Temple and Schur bounds for Cu₄ as a cubane

All 4 sites are Cu²⁺ (s = 1/2). H = Σ J Sᵢ·Sⱼ over 6 bonds (model values, cm⁻¹):
J = 50 on 3–4
J = 40 on 1–2, 1–3, 2–4
J = 10 on 1–4, 2–3
Bound E(S), the lowest energy of total spin S, and find the ground state's spin.

Bounds are rounded outwards (lower ones down, upper ones up), and the terms of Schur's sum are rounded up. Errors and differences come from the printed numbers.

With S(…) summing spins, H is H₀ = 10 S₁·S₄ + 10 S₂·S₃ + 40 S(1,4)·S(2,3) plus V = 10 S₃·S₄. If S(1,4) and S(2,3) have spins a and b, H₀ has Kambe's levels ε = −15 a(a+1) − 15 b(b+1) + 20 S(S+1) − 15. Also 10 S₃·S₄ ≥ −10×(1/2)×(1/2 + 1) = −7.5.

By Weyl, a sector's nth level is at least its nth ε − 7.5; ρ is this bound for n = 2. Its first Kambe state has ⟨H⟩ = η ≥ E, where each bond of V adds J × projection factors × the dot product of the groups it joins. V's squared elements w to other states follow from 6j symbols, and only nonzero ones are listed. Temple gives E ≥ η − Σw/(ρ − η) if η < ρ. The Schur complement gives E ≥ L if L < ρ and Σ w/(ε − 7.5 − L) ≤ η − L.

S = 1, 3 multiplets: (a, b) = (1, 1) at ε = −35, (0, 1) at −5, (1, 0) at −5.
  η = −35 + 10×(1/2)×(1/2)×(−1) = −37.5, and ρ = −12.5.
  To (0, 1) at −5: w = 10²×1/8 = 12.5
  To (1, 0) at −5: w = 10²×1/8 = 12.5
  Temple: E ≥ −37.5 − 25/25 ≥ −38.500.
  Schur: L = −38.463 works, as 12.5/25.963 + 12.5/25.963 ≤ 0.4815 + 0.4815 = 0.963 ≤ 0.963.

S = 0, 2 multiplets: (a, b) = (1, 1) at ε = −75, (0, 0) at −15.
  η = −75 + 10×(1/2)×(1/2)×(−2) = −80, and ρ = −22.5.
  To (0, 0) at −15: w = 10²×3/16 = 18.75
  Temple: E ≥ −80 − 18.75/57.5 ≥ −80.327.
  Schur: L = −80.325 works, as 18.75/57.825 ≤ 0.3243 ≤ 0.325.

Diagonalization certifies −38.3114 ≤ E(1) ≤ −38.3113. Errors from that upper end, relative to η − E ≈ −37.5 + 38.3113 = 0.8113, with Schur and Ritz keeping the lowest Kambe states exactly:
  Weyl: ≥ −42.5 (516%)
  Temple: ≥ −38.500 (23%)
  1 state: ≥ −38.463 (19%), ≤ −37.5 (100%)
Second-order perturbation theory, −37.5 − 12.5/30 − 12.5/30 ≈ −38.333, is too low by 2.7% of η − E.

For other spins Weyl gives E(2) ≥ 37.5 from (1, 1). So S = 0 is lowest, by between −38.3114 + 80 = 41.6886 and −38.3113 + 80.325 = 42.0137 cm⁻¹.